⁴⁷V in the f7/2–p3/2–p1/2–f5/2 shell model with pairing and quadrupole forces

⁴⁷V is modelled as three protons and four neutrons outside an inert ⁴⁰Ca core, in the finite basis of the orbits 0f7/2, 1p3/2, 1p1/2 and 0f5/2 at ε = 0, 2.1, 4 and 6.5 MeV. They interact only through isovector pairing of time-reversed states, with G = 0.3 MeV (so that a J = 0 pair in one orbit gains (j + ½)G), and the force −0.06 MeV·(r₁r₂/b²)² P₂(cos θ₁₂) between distinct nucleons, for oscillator orbitals of length b. Bound the ground-state energy E, the lowest of 483,887 levels.

Bounds are rounded outwards (lower ones down, upper ones up). Gaps come from the printed numbers, and each set of other percentages is rounded to sum to 100%, counting any unlisted rest.

Some diagonal elements of the interaction V, in MeV:
f7/2–f7/2, J = 0…7: −1.49, −0.23, −0.14, −0.01, 0.10, 0.15, 0.10, −0.14
f7/2–p3/2, J = 2…5: −0.17, 0.03, 0.24, −0.30 (T = 0) and −0.18, 0.09, 0.06, 0.14 (T = 1)
p3/2–p3/2, J = 0…3: −0.84, −0.05, 0.15, −0.05
Between J = 0 pairs in f7/2, p3/2, p1/2, f5/2, V ≈ [−1.49, −1.15, −0.60, −1.08; −1.15, −0.84, −0.77, −0.79; −0.60, −0.77, −0.30, −0.81; −1.08, −0.79, −0.81, −1.18].

Average over all determinants of protons (f7/2)³, neutrons (f7/2)⁴. Pair counts times means of the unrounded V, isospin 0 then 1, are 6.75·(−0.0321) + 14.25·(−0.0015) for f7/2–f7/2. With Σε = 0, this centroid gives E ≤ −0.23.

H is the sum over 21 pairs of V + (ε₁ + ε₂)/6, whose lowest eigenvalues, with their (J, T), are at least −2.969 (0, 1), −0.334 (1, 0), −0.250 (2, 1) and −0.208 (3, 0). So E ≥ 21·(−2.969) ≥ −62.35. By Sasaki's bound one pair state holds at most (7 − 1)/2 = 3 pairs, so filling the multiplets gives E ≥ 9·(−2.969) + 9·(−0.334) + 3·(−0.250) ≥ −30.48.

Minimizing ⟨H⟩ over two-body density matrices that obey necessary conditions gives a lower bound. Coupled to good angular momentum, the matrix has 195 entries, with ⟨T²⟩ ≥ 3/4. D, Q and G require ⟨O†O⟩ ≥ 0 for O = aa, a†a† and a†a, and T1 and T2 require ⟨O†O + OO†⟩ ≥ 0 for a†a†a† and a†a†a, in blocks labelled by the rank and isospin of O. Where a row's optimum clearly violates a block not yet imposed, one is named.
conditions | blocks, largest size | E ≥ | gap | violated eigenvalue | time
D | 14, 8 | −62.35 | 1123% | G(1, 0): −1.2 | 60 ms
DQ | 28, 8 | −62.35 | 1123% | G(1, 0): −1.2 | 0.2 s
DG | 30, 13 | −9.06 | 74% | T2(7/2, 1/2): −0.091 | 0.2 s
DQG | 44, 13 | −9.06 | 74% | T2(7/2, 1/2): −0.091 | 0.2 s
+T1 | 63, 61 | −9.06 | 74% | T2(7/2, 1/2): −0.091 | 2 s
+T2 | 84, 183 | −7.22 | 38% | – | 36 s
From above, Hartree–Fock (0.4 s) gives −2.73 and diagonalization (483,887 states, 57 s) gives −5.31. So −7.22 ≤ E ≤ −5.31 MeV, with the lower bound from the +T2 row, whose own certificate isn't printed. Gaps to that upper bound are shares of 5.08 MeV, the trial state's gain below the centroid.

In the trial state, the DQG certificate's squares make up its gap of 3.75 MeV (G 56%, D 44%). Of its 16 G blocks, these matter most. Listed, from unrounded values, are the lowest eigenvalue at the DQ optimum, the MeV lost if the block is dropped, its squares' value in the trial state, and the main transitions in its leading square.
block | eigenvalue | loss | value | transitions
(1, 0) | −1.23 | 1.5 | 0.23 | 60% f5/2→f5/2, 28% f7/2→f7/2, 7% f5/2→p3/2
(3, 0) | −1.23 | 1.2 | 0.44 | 62% f5/2→p3/2, 11% f5/2→p1/2, 5% p3/2→p3/2
(5, 0) | −1.23 | 0.85 | 0.46 | 87% f5/2→f5/2, 12% f5/2→f7/2
(7, 0) | −1.23 | 0.44 | 0.42 | 100% f7/2→f7/2
(2, 0) | −1.12 | 0.14 | 0.10 | 63% f5/2→f7/2, 20% f5/2→p3/2, 7% f5/2→p1/2
(4, 0) | −1.12 | 0.11 | 0.16 | 89% f5/2→p3/2, 7% p3/2→f5/2
(1, 1) | −0.25 | 0.096 | 0.21 | 53% f5/2→f7/2, 15% p1/2→p3/2, 13% p3/2→p3/2
(3, 1) | −0.25 | 0.010 | 0.07 | 41% p1/2→f7/2, 22% f5/2→f7/2, 14% p3/2→p3/2

The orbits' occupations (uncertified), and the number of pairs in the fullest J = 0 isotriplet, with I the total spin:
optimum | f7/2 | p3/2 | p1/2 | f5/2 | pairs | ⟨I²⟩
DQ | 3.94 | 1.63 | 0.54 | 0.90 | 21.00 | −381.8
DQG | 5.69 | 1.07 | 0.13 | 0.11 | 3.21 | 0.3
+T1 | 5.69 | 1.07 | 0.13 | 0.11 | 3.21 | 0.3
+T2 | 6.11 | 0.72 | 0.09 | 0.09 | 2.91 | 1.4
Hartree–Fock | 6.54 | 0.44 | 0.01 | 0.01 | 0.98 | 28.1
diagonalization | 6.42 | 0.48 | 0.05 | 0.06 | 2.48 | 15.8

With ⟨H⟩ ≤ −5.31 added, the last rung proves that the lowest state has, on average, 4.42 to 6.99 nucleons in f7/2, 0.00 to 2.28 in p3/2, 0.00 to 0.85 in p1/2 and 0.00 to 0.68 in f5/2.